Delsarte–Yudin and Cohn–Woo three-point bounds for 48 particles on the sphere S³ with the Riesz repulsion 1/r⁶

N = 48 classical particles lie on the unit sphere in ℝ⁴, and r is the chord between two. The energy E sums 1/r⁶ over all 1128 pairs, and E₀ is its minimum.

Bounds are rounded outwards (lower ones down, upper ones up). The percentages that pairs and triples leave or close come from the printed bounds.

With t = x·y = 1 − r²/2, a pair has f(t) = 1/(2 − 2t)³. The zonal polynomials of S³ are P₁ = t, P₂ = (4t² − 1)/3, P₃ = 2t³ − t, P₄ = (16t⁴ − 12t² + 1)/5, P₅ = (16t⁵ − 16t³ + 3t)/3, P₆ = (64t⁶ − 80t⁴ + 24t² − 1)/7, P₇ = 16t⁷ − 24t⁵ + 10t³ − t, … By the addition theorem, each structure factor S_k = 1 + (1/24) Σ_pairs P_k(t) is a sum of squares. For h = Σ c_k P_k,
E = 1152 c₀ − 24 h(1) + Σ_pairs (f − h) + 24 Σ_(k≥1) c_k S_k,
so E₀ ≥ 1152 c₀ − 24 h(1) if h ≤ f and c₁, c₂, … ≥ 0.

Where should h touch f? The uniform moments are ⟨t^j⟩ = 0, 1/4, 0, 1/8, 0, 5/64, 0, 7/128, … If S₁ to S_m vanished, a particle's 47 partners would have Σ t^j = 48⟨t^j⟩ − 1 = −1, 11, −1, 5, −1, 11/4, −1, 13/8, … up to j = m. Rule m, the Gauss or Radau quadrature for these sums, puts w partners at each root t of a polynomial. As f's derivatives are nonnegative, its Hermite interpolant there is an h ≤ f. Each has c_k ≥ 0, and proves E₀ ≥ 24 Σ w f. The last column is the rule's own 1 + Σ w P_(m+1)(t), which no real configuration can make negative. All entries are calculated from the unrounded t and w.
m | polynomial | t (w) | f(t) | lower bound | S_(m+1)
1 | 47t + 1 | −0.021 (47) | 0.1173 | 132 | −15
2 | (t + 1)(23t − 5) | −1 (9.21), 5/23 (37.79) | 0.01563, 0.2608 | 239 | −16
3 | 43t² + 3t − 10 | −0.518 (22.84), 0.449 (24.16) | 0.03571, 0.7457 | 451 | −7.6
4 | (t + 1)(30t² − 7t − 5) | −1 (3.19), −0.308 (25.35), 0.541 (18.46) | 0.01563, 0.05587, 1.295 | 608 | −7.5
5 | 34t³ + 6t² − 15t − 1 | −0.727 (10.85), −0.066 (22.57), 0.617 (13.58) | 0.02425, 0.1033, 2.216 | 784 | −3.6
6 | (t + 1)(56t³ − 6t² − 21t + 1) | −1 (1.35), −0.585 (13.87), 0.047 (20.13), 0.645 (11.65) | 0.01563, 0.03136, 0.1445, 2.802 | 864.2 | −2.1
7 | 72t⁴ + 40t³ − 39t² − 15t + 2 | −0.860 (4.34), −0.459 (13.81), 0.107 (17.98), 0.656 (10.88) | 0.01942, 0.04027, 0.1757, 3.070 | 892.3 | 2.1
At m = 8, the rule has a root outside (−1, 1). Rule 7 has S₉ = 5.9, S₁₀ = −0.61, S₁₁ = −2.1, S₁₂ = 1.7, S₁₃ = 0.72. Imposing S_k ≥ 0 up to k = 24 gives 900.1.

For an explicit h of degree 6, round the nodes to −1, −0.6, −0.6, 0.05, 0.05, 0.65, 0.65 (doubled where h is tangent). Calculated unrounded and shown to 4 decimals, f's divided differences are
order 0: 0.0156, 0.0305, 0.0305, 0.1458, 0.1458, 2.9155, 2.9155
order 1: 0.0372, 0.0572, 0.1773, 0.4604, 4.6161, 24.9896
order 2: 0.05, 0.1848, 0.4355, 6.9262, 33.9558
order 3: 0.1284, 0.3856, 5.1926, 45.0494
order 4: 0.245, 3.8455, 31.8855
order 5: 2.1822, 22.432
order 6: 12.2726
h = 0.0156 + 0.0372(t + 1) + 0.05(t + 1)(t + 0.6) + 0.1284(t + 1)(t + 0.6)² + 0.245(t + 1)(t + 0.6)²(t − 0.05) + 2.1822(t + 1)(t + 0.6)²(t − 0.05)² + 12.2726(t + 1)(t + 0.6)²(t − 0.05)²(t − 0.65)
= 0.1194 + 0.5837t − 0.9203t² − 4.5536t³ + 4.5514t⁴ + 19.9774t⁵ + 12.2726t⁶
= 1.4171 + 4.5498 P₁ + 7.0474 P₂ + 7.7119 P₃ + 6.2163 P₄ + 3.7458 P₅ + 1.3423 P₆.
Here f − h = (t + 1)(t + 0.6)²(t − 0.05)²(t − 0.65)² f⁽⁷⁾(ξ)/5040 ≥ 0, h(1) = 32.0306 and E₀ ≥ 863.

Could real particles follow rule 7? Call its shells A, B, C, D. The polynomials ℓ_a = Σ ℓ_ak P_k that are 1 on shell a and 0 on the others are 0.0745 − 0.3742 P₁ + 0.3881 P₂ − 0.8497 P₃, 0.3346 − 0.3399 P₁ + 0.2866 P₂ + 1.9745 P₃, 0.3099 − 0.0981 P₁ − 1.6547 P₂ − 1.6641 P₃, 0.281 + 0.8122 P₁ + 0.98 P₂ + 0.5393 P₃. Sums of their products would be uniform averages, so a pair in shell c, at t, would carry 48 Σ ℓ_ak ℓ_bk P_k(t)/n_k − ℓ_a(1)δ_bc − ℓ_b(1)δ_ac triangles with the other sides a and b, where n_k = 1, 4, 9, 16 counts harmonics. The table uses the unrounded t and ℓ, and takes each triangle on one of its sides.
ab on c | Gram determinant | count
AA on A | −2.491 | −0.025
AB on A | −1.369 | 0.09
AC on A | −0.332 | −0.149
AD on A | 0.061 | 3.42
BB on A | −0.523 | −0.353
BC on A | 0.123 | 7.046
BD on A | 0.137 | 7.023
CC on A | 0.217 | 10.619
CD on A | −0.303 | 0.465
DD on A | −1.34 | −0.033
BB on B | 0.175 | 3.311
BC on B | 0.613 | 5.416
BD on B | 0.425 | 4.19
CC on B | 0.756 | 5.995
CD on B | 0.283 | 4.359
DD on B | −0.466 | 0.12
CC on C | 0.968 | 5.322
CD on C | 0.562 | 4.497
DD on C | 0.22 | 2.919
DD on D | 0.274 | 4.909
The count is negative for AA on A, AC on A, BB on A and DD on A. The count is positive, although a negative determinant forbids the triangle, for AB on A, CD on A and DD on B.

For three distinct particles x, y, z let u = x·y, v = x·z, p = y·z − uv and q = (1 − u²)(1 − v²). The zonal polynomials of the azimuths about x become Q₀ = 1, Q₁ = p, Q₂ = (3p² − q)/2, Q₃ = (5p³ − 3pq)/2, Q₄ = (35p⁴ − 30p²q + 3q²)/8, Q₅ = (63p⁵ − 70p³q + 15pq²)/8, … Averaged over triples, M_k[i, j] = 46⟨u^i v^j Q_k⟩ + ⟨u^(i+j) (1 − u²)^k⟩ is positive semidefinite, by the same addition theorem, and the Gram determinant requires q ≥ p². A semidefinite program adds this up to total degree D, and interval arithmetic verifies its bound.
D | moments | nearest shells t (w) with w > 0.06, uncertified | lower bound | seconds
14 | 146 | …, −0.55 (5.1), −0.47 (6.4), −0.11 (7.6), 0.17 (13.2), 0.66 (10.5) | no gain | 3.4
16 | 203 | …, −0.13 (6.4), 0.13 (11.9), 0.25 (2.6), 0.64 (3.7), 0.67 (6.9) | 902.9 | 11

The best of 1000 numerical descents has, numerically, the same distances around every particle. Its pairs lie at t = −1 (×24), −0.707 (×48), −0.683 (×96), −0.612 (×96), −0.354 (×96), −0.183 (×96), 0 (×240), 0.183 (×96), 0.354 (×96), 0.612 (×96), 0.683 (×96), 0.707 (×48), where f = 0.01563, 0.02513, 0.02622, 0.02982, 0.05041, 0.07550, 0.1250, 0.2292, 0.4627, 2.146, 3.925, 4.975 (at the unrounded t). Its verified energy gives 902.9 ≤ E₀ ≤ 937.1. Pairs alone leave 3.9% of the upper bound. Triples close 0% of that at D = 14 and 7.6% at D = 16, leaving 3.6%.

At D = 16 the gain over pairs (uncertified) falls to 87% without M₀, 28% without M₁, 41% without M₂, 37% without M₃, 95% without M₄ and 82% without M₅. It stays above 95% without q ≥ p². These tests don't cover the other constraints. S₁ to S₁₀ are 0, 0.00049, 0, 0.00031, 0, 0.0055, 0, 2.9, 3.9, 0 in the relaxed optimum (where 0 means under 10⁻⁴) and 0, 0, 0, 0, 0, 0, 0, 4.7, 0, 2.2 in the trial. On the trial, the certificate's slack comes from penalized triangles (78%), the S_k (20%) and smaller terms (2%). No pair's slack can exceed the gap, so interval bounds on it show that a ground state has every r ≥ 0.47.